Certified bond orders and spin correlations of [6]radialene in the Pariser–Parr–Pople model

The molecule is C₁₂H₁₂, with the SMILES C=C1C(=C)C(=C)C(=C)C(=C)C1=C. Its 12 carbons, numbered in that order, have one π orbital each, and the 12 bonds are 1–2–3–4, 5–6, 7–8, 9–10, 11–12, 2–11, 3–5, 5–7, 7–9 and 9–11. The Hamiltonian is H = −t Σ hᵢⱼ + U Σ nᵢ↑nᵢ↓ + Σ Vᵢⱼ(nᵢ − 1)(nⱼ − 1), where hᵢⱼ = Σσ (c†ᵢσ cⱼσ + h.c.) hops along a bond. Here t = 2.4 eV and U = 11.26 eV. The geometry is idealized as flat, with bonds of 1.4 Å, regular rings and radial bonds from the rings. The last sum has each pair of atoms once. At r Å apart, Vᵢⱼ is Ohno's form U/√(1 + (Ur/14.4)²) rounded to 0.01 eV, which at the shortest distances gives 7.59 eV at 1.40 Å, 5.25 eV at 2.425 Å and 4.68 eV at 2.80 Å.

Consider the lowest state of this finite lattice model with 12 π electrons and total spin S = Sᶻ = 0, or the equal mixture if there are several. We bound its expectation values of eight local operators X, such as h₁₂, n₁↑n₁↓ and S₁·S₂. A bond's order is ⟨hᵢⱼ⟩/2.

Bounds are rounded outwards (lower ones down, upper ones up). Ratios and percentages come from the printed numbers.

The Hückel levels are ±5.794, ±3.883 (twice), ±1.483 (twice) and ±0.994 eV, so 12 free electrons close a shell below a gap of 1.988 eV. Atom by atom, the frontier orbitals are (0.38, 0.16, −0.16, −0.38, 0.16, 0.38, −0.16, −0.38, 0.16, 0.38, −0.16, −0.38) at −0.994 eV and (0.38, −0.16, −0.16, 0.38, −0.16, 0.38, −0.16, 0.38, −0.16, 0.38, −0.16, 0.38) at 0.994 eV. A Lanczos vector of spin 0 over 853,776 determinants shows that the lowest singlet has ⟨H⟩ ≤ −24.9238 eV, against −22.9368 eV for the best determinant found, a correlation energy of 1.9870 eV. So that singlet's ⟨X⟩ lies between the least and greatest values over all moments that obey its ceiling on ⟨H⟩, make ⟨A†B⟩ a positive semidefinite matrix, and have ⟨A†Z⟩ = 0 for Z = Σnᵢ − 12 and the total Sᶻ and S⁺. They are also invariant under spin rotations, particle–hole conjugation and the 12 permutations of the atoms that preserve H. A and B run over 1, cᵢσ, nᵢ, nᵢ↑nᵢ↓, cᵢ↑cᵢ↓ and the spins Sᵢ and the families below, together with adjoints, spin-rotated images and i ↔ j.

level | added | moments | ⟨H⟩ ≥ | room under the ceiling | room/correlation energy | seconds for all X
1 | nᵢ↓cᵢ↑ on the 12 atoms | 60 | −29.5361 | 4.6123 | 232% | 0.9
2 | c†c and cc on all 66 pairs (the D, Q and G conditions); Sᶻᵢcⱼ↑ + S⁻ᵢcⱼ↓ on the 12 bonds | 376 | −25.2139 | 0.2901 | 15% | 11
3 | nᵢcⱼ↑ on the 12 bonds; c†ⱼ↓cᵢ↑cᵢ↓ on the 12 bonds; Sᶻᵢcₖ↑ + S⁻ᵢcₖ↓ on the 18 pairs i, k two bonds apart; the spin-½ parts of c†cc, one factor per atom, on the 18 connected triples | 1097 | −25.0716 | 0.1478 | 7.4% | 59
4 | stationarity conditions, ⟨[H, A†B]⟩ = 0, true of any eigenstate, for A and B of the form cᵢ↑ or nᵢ↓cᵢ↑ | 1107 | −25.0713 | 0.1475 | 7.4% | 55

Each end of each interval on ⟨X⟩ has its own verified certificate.

X | free electrons | level 1 | level 2 | level 3 | level 4 | symmetry-averaged trial state
h₁₂ | 1.664 | [0.66, 1.98] | [1.37, 1.74] | [1.448, 1.706] | [1.476, 1.681] | 1.619
h₂₃ | 0.770 | [0.17, 1.24] | [0.54, 0.86] | [0.584, 0.812] | [0.631, 0.765] | 0.674
h₁₂ − h₂₃ | 0.894 | [−0.57, 1.78] | [0.52, 1.18] | [0.645, 1.112] | [0.721, 1.036] | 0.945
n₁↑n₁↓ | 0.250 | [0.01, 0.35] | [0.109, 0.188] | [0.124, 0.180] | [0.124, 0.180] | 0.156
n₂↑n₂↓ | 0.250 | [0.08, 0.39] | [0.156, 0.225] | [0.172, 0.218] | [0.172, 0.217] | 0.195
S₁·S₂ | −0.260 | [−0.65, 0.65] | [−0.451, −0.306] | [−0.429, −0.324] | [−0.422, −0.334] | −0.386
S₁·S₃ | 0.000 | [−0.65, 0.65] | [−0.002, 0.084] | [0.009, 0.070] | [0.009, 0.070] | 0.038
S₂·S₃ | −0.056 | [−0.62, 0.62] | [−0.141, −0.027] | [−0.116, −0.040] | [−0.115, −0.041] | −0.070

Level 2 proves that bond 1–2 has a higher order than 2–3, that the interaction lowers ⟨n₁↑n₁↓⟩, that the interaction lowers ⟨S₁·S₂⟩ and that the interaction lowers ⟨n₂↑n₂↓⟩. Level 3 proves that the spins on atoms 1 and 3 are ferromagnetically correlated. Subtracting level 4's intervals of h₁₂ and h₂₃ would give [0.711, 1.050], 1.08 times as wide as bounding the difference itself. Stationarity narrows the intervals by 0% for S₁·S₃ up to 41% for h₂₃.

A worse trial state raises the ceiling. At level 3 the interval for h₂₃ then grows like this:

ceiling raised by | room | interval | width/√room
0 | 0.1478 | [0.584, 0.812] | 0.59
0.1 | 0.2478 | [0.549, 0.844] | 0.59
0.4 | 0.5478 | [0.474, 0.910] | 0.59
2 | 2.1478 | [0.246, 1.089] | 0.58

From the first row to the third, the width goes as the room to the power 0.49, near the ½ expected if the least energy at fixed ⟨X⟩ is quadratic in ⟨X⟩.